Is there a gap in a qubit chain with the moves 0100 ↔ 1110, 0101 ↔ 0110 and 1011 ↔ 1101?

Each site of an infinite chain has the states |0⟩, |1⟩, and H = Σhᵢ, where hᵢ acts on 4 consecutive sites as P₁ + P₂ + P₃ + 2P₄, with orthogonal projectors on
P₁: 2|0100⟩ − |1110⟩
P₂: 3|0101⟩ − 2|0110⟩
P₃: |1011⟩ − |1101⟩
P₄: |0011⟩
Bound Δ, the infimum of the positive spectrum over all finite defects and domain walls between zero-energy states.

All bounds are rounded outwards (lower ones down, upper ones up). The percentage width comes from the printed bounds, as does the percentage after “at least”, which is rounded down.

Up to period 3, the repeating patterns on which no term acts are 0 and 1.

Upper bounds. H maps a finite defect in such patterns only to other shapes and positions of it, and any positive level among these is at least Δ (z is the Bloch phase per step, tried at ±1). A search of hundreds of defects for low levels gave these examples:
- …000 1000 111… and …000 11100 111… form a closed class, which stays in place. On it 5H = [[14,−2], [−2,21]]. Here the lowest level is (35 − √65)/10 ≤ 2.694.
- …000 111… cannot move. On it H = 2.
- …000 1 000… and …000 111 000… form a closed class, which stays in place. On it 5H = [[4,−2], [−2,11]]. Here the lowest level is (15 − √65)/10 ≤ 0.6938.
- …111 00100111 000… reaches more than 1000 shapes. Keeping 3, 10, 40, 200, 1000 of them, always adding the narrowest neighbour (widths up to 8, 8, 8, 9, 12), and minimizing ⟨H²⟩/⟨H⟩, which ignores zero modes, gives Δ ≤ 1.70, 0.154, 0.0740, 0.0592, 0.0529, the last at z = 1.

On 5 sites, h₁+h₂ splits the strings on which it acts into connected classes:
00011 (and 2 more with this spectrum): 2
00100 01110 (and 3 more with this spectrum): [[4,−2], [−2,1]]/5, eigenvalues 0, 1
00101 00110: [[9,−6], [−6,30]]/13, characteristic polynomial 13x² − 39x + 18, eigenvalues (39 − 3√65)/26, (39 + 3√65)/26
01001 10111 11011 11101: [[8,0,0,−4], [0,5,−5,0], [0,−5,10,−5], [−4,0,−5,7]]/10, characteristic polynomial x(x − 1)(20x² − 40x + 13), eigenvalues 0, (10 − √35)/10, 1, (10 + √35)/10
01011 01101: [[31,−25], [−25,21]]/26, characteristic polynomial 26x² − 52x + 1, eigenvalues (26 − 5√26)/26, (26 + 5√26)/26
10101 10110 11010: [[18,−12,0], [−12,21,−13], [0,−13,13]]/26, characteristic polynomial x(13x² − 26x + 11), eigenvalues 0, (13 − √26)/13, (13 + √26)/13

On 7 sites, h₁+h₂+h₃+h₄ has these lowest classes:
0000101 0000110 (and 4 more with this spectrum): [[9,−6], [−6,30]]/13, characteristic polynomial 13x² − 39x + 18, eigenvalues (39 − 3√65)/26, (39 + 3√65)/26
the 27 strings connected to 0010010: eigenvalues 0.00909, 0.0469, 0.0503, 0.125, …
0010011 0101001 0101111 0110001 0110111 0111011 0111101: [[364,0,0,0,0,−52,0], [0,194,0,−60,0,0,−52], [0,0,155,0,−125,0,0], [0,−60,0,40,0,0,0], [0,0,−125,0,170,−65,0], [−52,0,0,0,−65,156,−65], [0,−52,0,0,0,−65,91]]/130, eigenvalues 0.0343, 0.153, 0.449, 1.31, …
0010101 0010110 0011001 0011010: [[36,−12,−12,0], [−12,39,0,−25], [−12,0,60,0], [0,−25,0,73]]/26, eigenvalues 0.687, 1.46, 2.51, 3.34
the 19 strings connected to 0100101: eigenvalues 0.0101, 0.0398, 0.0974, 0.255, …
0101000 0110000 0111100: [[97,−30,−26], [−30,20,0], [−26,0,13]]/65, characteristic polynomial x(65x² − 130x + 29), eigenvalues 0, (65 − 6√65)/65, (65 + 6√65)/65
0101010 0101100 0110010 0110100 0111110: [[180,−60,−60,0,0], [−60,195,0,−125,0], [−60,0,40,0,0], [0,−125,0,209,−52], [0,0,0,−52,26]]/130, eigenvalues 0.00479, 0.127, 0.645, 1.58, …

Lower bounds. Let εₘ be the least nonzero level of m consecutive terms with open ends. Terms more than 3 apart commute, so their products are ≥ 0, and ‖h‖ ≤ 2. Squaring the block and adding its translates, as Knabe did, then gives Δ ≥ (mεₘ − 3² × 2)/(m − 3), which no length below makes positive. More flexibly, a semidefinite program makes Σᵢⱼhᵢhⱼ/(m − |i − j|) − γΣhᵢ/m + Y⊗1 − 1⊗Y ≥ 0 on the block, where Y acts on the excited states of m − 1 terms, within each class of strings that they connect. Over all translates Y cancels and only distant products are missing, so H² ≥ γH and Δ ≥ γ.
m | largest matrix | εₘ ≥ | in the class of | unknowns in Y | γ | seconds
4 | 27 | 0.00478 | 0101010 | 111 | fails (≈ −0.49) | 0.06
5 | 69 | 0.0106 | 00100101 | 689 | fails (≈ −0.075) | 0.3
6 | 152 | 0.0123 | 000100101 | 4383 | 0.0243 | 14
7 | 347 | 0.0124 | 0000100101 | – | not run | 0.1

What mattered at m = 6. Each version of that inequality is limited by a worst block state (uncertified), whose products at distance 0, 1, … add up to about the best γ, in units of its energy. With Y = 0 it has 24, 14, 16, 32, 11, 3% of its energy on successive terms, whereas Y forces equal shares.
version | % of its energy in the leading parts of h | products by distance | γ
Y = 0 | P₁: 69, P₃: 16, P₂: 12, P₄: 3 | 1.034, −0.042, −0.633, −1.084, 0.045, 0.004 | none
no products beyond distance 3 | P₁: 50, P₄: 21, P₂: 16, P₃: 13 | 1.211, −0.075, −1.087, −0.264 | none
full | P₁: 58, P₃: 32, P₄: 5, P₂: 5 | 1.0547, −0.0343, −0.7710, −0.3045, 0.0418, 0.0376 | 0.0243

So 0.0243 ≤ Δ ≤ 0.0529, a width of 54% of the upper bound. The level ε₇ ≤ 0.0125, with 27, 35, 8, 25, 3, 2, <1% of its energy on successive terms, lies at least 48% below Δ: the ends put it inside the bulk gap.